Choosing moments to bound the energy of a C₁₂H₁₂ non-Kekulé diradical with one hexagon in the Hubbard model

The molecule is C₁₂H₁₂, with the SMILES [CH2]c1cccc([CH2])c1C=CC=C. Its 12 carbons, numbered in that order, have one π orbital each, and the 12 bonds are 1–2–…–7, 8–9–10–11–12, 2–8 and 6–8. The Hamiltonian is H = −t Σ hᵢⱼ + U Σ nᵢ↑nᵢ↓, where hᵢⱼ = Σσ (c†ᵢσ cⱼσ + h.c.) hops along a bond. Here t = 1 and U = 2, so energies are in units of t.

E₀ is the lowest energy of this finite lattice model with 12 π electrons. Which of nine families of constraints raise a lower bound on it most?

Bounds are rounded outwards (lower ones down, upper ones up). Unless stated otherwise, gaps and percentages come from the printed numbers.

The Hückel levels are ±2.298, ±1.665, ±1.414, ±1.220, ±0.678 and 0 (twice), so 12 free electrons leave an open shell, with two in the two orbitals at 0, at a total of −14.55. With the interaction, the best determinant found, with Sᶻ = 1, gives E₀ ≤ −9.1225, and a Lanczos vector of spin 1 over 853,776 determinants gives E₀ ≤ −9.7767. Their difference, 0.6542, serves as the correlation energy.

A ground state makes the matrix ⟨A†B⟩ positive semidefinite for A, B in any list of operators, and has ⟨A†(Σnᵢ − 12)⟩ = 0, so the least ⟨H⟩ under these conditions is a lower bound. The first list has 1, cᵢσ, nᵢ, nᵢ↑nᵢ↓, cᵢ↑cᵢ↓, the spins Sᵢ and their adjoints. Averaging over spin rotations, particle–hole conjugation and the symmetry (1↔7, 2↔6, 3↔5) leaves 199 unknown moments, and the bound is −14.5491, which up to rounding is no better than dropping the interaction. No state has the optimal moments found. They make atom 11 empty, single and double with probabilities p₀ = 0.000, p₁ = 1.000 and p₂ = 0.000, for which Cauchy–Schwarz limits √(⟨h₁₀,₁₁⟩² + ⟨h₁₁,₁₂⟩²) to √(8p₁)(√p₀ + √p₂) = 0.00, yet they have √(1.055² + 1.660²) = 1.97.

At atom 2 the equations of motion are
  [c₂↑, H] = −c₁↑ − c₃↑ − c₈↑ + 2n₂↓c₂↑,
  [n₂↓c₂↑, H] = 2n₂↓c₂↑ − (n₂↓c₁↑ − S⁻₂c₁↓ + c†₁↓c₂↑c₂↓) − (n₂↓c₃↑ − S⁻₂c₃↓ + c†₃↓c₂↑c₂↓) − (n₂↓c₈↑ − S⁻₂c₈↓ + c†₈↓c₂↑c₂↓).
They suggest some of these nine candidates, each taken together with adjoints, spin-rotated images and i ↔ j:
- Hubbard operators: nᵢ↓cᵢ↑ on the 12 atoms
- bond hops: c†ᵢσ cⱼσ′ on the 12 bonds
- spin-dressed electrons: Sᶻᵢcⱼ↑ + S⁻ᵢcⱼ↓ on the 12 bonds
- charge-dressed electrons: nᵢcⱼ↑ on the 12 bonds
- electron triples: cᵢ↑cᵢ↓cⱼ↑ on the 12 bonds
- assisted hops: Σσ (nᵢ,−σ − ½)c†ᵢσ cⱼσ on the 12 bonds
- distant spin dressings: Sᶻᵢcₖ↑ + S⁻ᵢcₖ↓ on the 15 pairs i, k two bonds apart
- distant charge dressings: nᵢcₖ↑ on the 15 pairs i, k two bonds apart
- two-site density matrices: ρ ⪰ 0 on the 12 bonds

Each round tries every candidate left. The table gives the share of the remaining gap that it closes, and the best is kept. A row ends when its family is kept. Nothing tried in round 6 reaches 2%, so we stop there. Figures for sets whose bounds aren't printed use unrounded values.

candidate | round 1 | round 2 | round 3 | round 4 | round 5 | round 6
Hubbard operators | 85%
bond hops | 77% | 1% | 7% | 1% | 1% | 1%
spin-dressed electrons | 0% | 59%
charge-dressed electrons | 56% | 17% | 7% | 7%
electron triples | 0% | 0% | 0% | 0% | 0% | 0%
assisted hops | 40% | 0% | 0% | 0% | 0% | 0%
distant spin dressings | 0% | 35% | 31%
distant charge dressings | 0% | 8% | 4% | 2% | 16%
two-site density matrices | 32% | 0% | 0% | 0% | 0.4% | 0.3%

round | added | moments | largest block | seconds for the kept set | E₀ ≥ | gap/correlation energy
1 | Hubbard operators | 258 | 18 | 0.1 | −10.5011 | 111%
2 | spin-dressed electrons | 458 | 34 | 0.3 | −10.0764 | 46%
3 | distant spin dressings | 875 | 52 | 1.1 | −9.9840 | 32%
4 | charge-dressed electrons | 1299 | 68 | 2.5 | −9.9694 | 29%
5 | distant charge dressings | 1928 | 86 | 7.4 | −9.9393 | 25%

The spin-dressed electrons work together with the Hubbard operators: they raise the bound by under 0.001 in round 1, but by 0.4247 in round 2. Once the Hubbard operators are in, the gain from bond hops falls from 3.693 to 0.011. Leaving one family out of the final set multiplies its gap by 3.9 (Hubbard operators), 2.0 (spin-dressed electrons), 1.53 (distant spin dressings), 1.25 (charge-dressed electrons) and 1.19 (distant charge dressings).

Here are some uncertified moments of the optima found, beside the symmetry-averaged trial state's. Spin correlations are left out where the energy needn't fix them yet.

moment | round 1 | round 2 | round 5 | trial state
⟨n₁↑n₁↓⟩ | 0.080 | 0.098 | 0.103 | 0.108
⟨n₂↑n₂↓⟩ | 0.171 | 0.177 | 0.185 | 0.191
⟨n₃↑n₃↓⟩ | 0.128 | 0.150 | 0.156 | 0.166
⟨n₄↑n₄↓⟩ | 0.155 | 0.164 | 0.172 | 0.178
⟨n₈↑n₈↓⟩ | 0.144 | 0.168 | 0.175 | 0.183
⟨n₉↑n₉↓⟩ | 0.144 | 0.157 | 0.166 | 0.172
⟨n₁₀↑n₁₀↓⟩ | 0.133 | 0.152 | 0.157 | 0.167
⟨h₁₂⟩ | 1.264 | 1.205 | 1.200 | 1.190
⟨h₂₃⟩ | 0.999 | 1.010 | 1.017 | 1.013
⟨h₂₈⟩ | 0.890 | 0.909 | 0.919 | 0.928
⟨h₃₄⟩ | 1.248 | 1.248 | 1.248 | 1.255
⟨h₈₉⟩ | 1.089 | 1.081 | 1.066 | 1.016
⟨h₉,₁₀⟩ | 1.263 | 1.292 | 1.309 | 1.360
⟨h₁₀,₁₁⟩ | 1.052 | 1.018 | 0.999 | 0.948
⟨S₁·S₂⟩ | – | −0.278 | −0.260 | −0.249
⟨S₂·S₃⟩ | – | −0.200 | −0.166 | −0.161
⟨S₂·S₈⟩ | – | −0.162 | −0.131 | −0.131
⟨S₃·S₄⟩ | – | −0.277 | −0.259 | −0.253
⟨S₈·S₉⟩ | – | −0.223 | −0.195 | −0.166
⟨S₉·S₁₀⟩ | – | −0.305 | −0.296 | −0.303

With the multipliers checked in interval arithmetic, the families kept give −9.9393 ≤ E₀ ≤ −9.7767. For other values of U, here is the bracket with the first list and Hubbard operators, and the share of it that one more family closes.

U | 1 | 4 | 8 | 16
E₀ ≤ | −11.936 | −6.720 | −3.838 | −1.998
E₀ ≥ | −12.298 | −7.932 | −5.106 | −2.855
bond hops | <0.1% | 3% | 2% | 1%
spin-dressed electrons | 61% | 54% | 54% | 57%
charge-dressed electrons | 14% | 19% | 19% | 16%
electron triples | 0% | 0% | 0% | 0%
assisted hops | 0% | 0% | 0% | 0%
distant spin dressings | 42% | 28% | 19% | 10%
distant charge dressings | 13% | 4% | 1% | 0.1%
two-site density matrices | 0% | 0% | 0% | 0%